The Neumann gap of an undecomino

· A B · · ·
· · C D · ·
E F G H I J
· · · K · ·

With ∂ψ/∂n = 0 on the boundary of these 11 unit squares, the continuum −∇² has λ₁ = 0. Bound λ₂. Where is its eigenfunction steepest?

Bounds are rounded outwards (lower ones down, upper ones up). Widths come from the printed bounds.

Let m be the mean of ψ on a square. Over adjacent pairs, Σ(m − m′)² ≤ ∫|∇ψ|², and the variance within the squares is at most ∫|∇ψ|²/π². Adding the variances between and within them gives 1/λ₂ ≤ 1/a + 1/π², where a is the gap of the squares' graph Laplacian.

Dropping DH leaves a tree. Join every pair of squares by its path. By Cauchy–Schwarz, 11/a is at most the largest total length of the paths through one link.

link | smaller side | sizes | each side's summed distances to it | total length
CG | ABCD | 4, 7 | 4, 11 | 4×7 + 7×4 + 4×11 = 100
GH | HIJK | 4, 7 | 4, 11 | 4×7 + 7×4 + 4×11 = 100
BC | AB | 2, 9 | 1, 19 | 2×9 + 9×1 + 2×19 = 65
HI | IJ | 2, 9 | 1, 19 | 2×9 + 9×1 + 2×19 = 65
FG | EF | 2, 9 | 1, 16 | 2×9 + 9×1 + 2×16 = 59
AB | A | 1, 10 | 0, 28 | 10 + 28 = 38
IJ | J | 1, 10 | 0, 28 | 10 + 28 = 38
EF | E | 1, 10 | 0, 25 | 10 + 25 = 35
CD | D | 1, 10 | 0, 21 | 10 + 21 = 31
HK | K | 1, 10 | 0, 21 | 10 + 21 = 31

So a ≥ 11/100 and λ₂ ≥ 0.108. The full Laplacian has the diagonal (1, 2, 3, 2, 1, 2, 3, 4, 2, 1, 1). With 0.259 taken off it, the pivots are 0.741, 0.391, 0.187, −3.62, 0.741, 0.391, 2.76, 3.93, 1.49, 0.068, 0.016. Only D's is negative, so a > 0.259 and λ₂ ≥ 0.252. From above, try a bilinear ψ with these corner values:

  ·  −6  −5  −5   ·   ·   ·
  ·  −6  −5  −2   2   ·   ·
−20 −17  −7   0   7  18  22
−20 −17  −9   3   9  18  22
  ·   ·   ·   8   7   ·   ·

Summed from A to K, ∫|∇ψ|² = (6 + 36 + 166 + 264 + 54 + 496 + 568 + 292 + 610 + 96 + 100)/6 = 448, ∫ψ² = (1092 + 666 + 520 + 240 + 12348 + 5872 + 658 + 958 + 6388 + 14448 + 1678)/36 = 3739/3 and ∫ψ = −5/4. Without its mean, ψ gives λ₂ ≤ 0.360. On triangles of diameter h, Crouzeix–Raviart elements with Liu's correction, and conforming linear ones, give these lower and upper bounds:

h | edges | lower | upper | width/upper | time
1 | 77 | 0.285 | 0.362 | 21% | 6 ms
1/2 | 286 | 0.307 | 0.337 | 8.9% | 10 ms
1/4 | 1100 | 0.315 | 0.328 | 4.0% | 20 ms
1/8 | 4312 | 0.3193 | 0.3239 | 1.4% | 0.1 s (also bounding λ₃ to λ₆)

As the last mesh also gives λ₃ ≥ 0.373, the level is simple. An accurate trial state spends these percentages of its kinetic energy in each square, uncertified:

 ·  1  3  ·  ·  ·
 ·  ·  7 10  ·  ·
 2 12 17 20 22  4
 ·  ·  ·  2  ·  ·

G, H and I take 59% of it, on 27% of the area.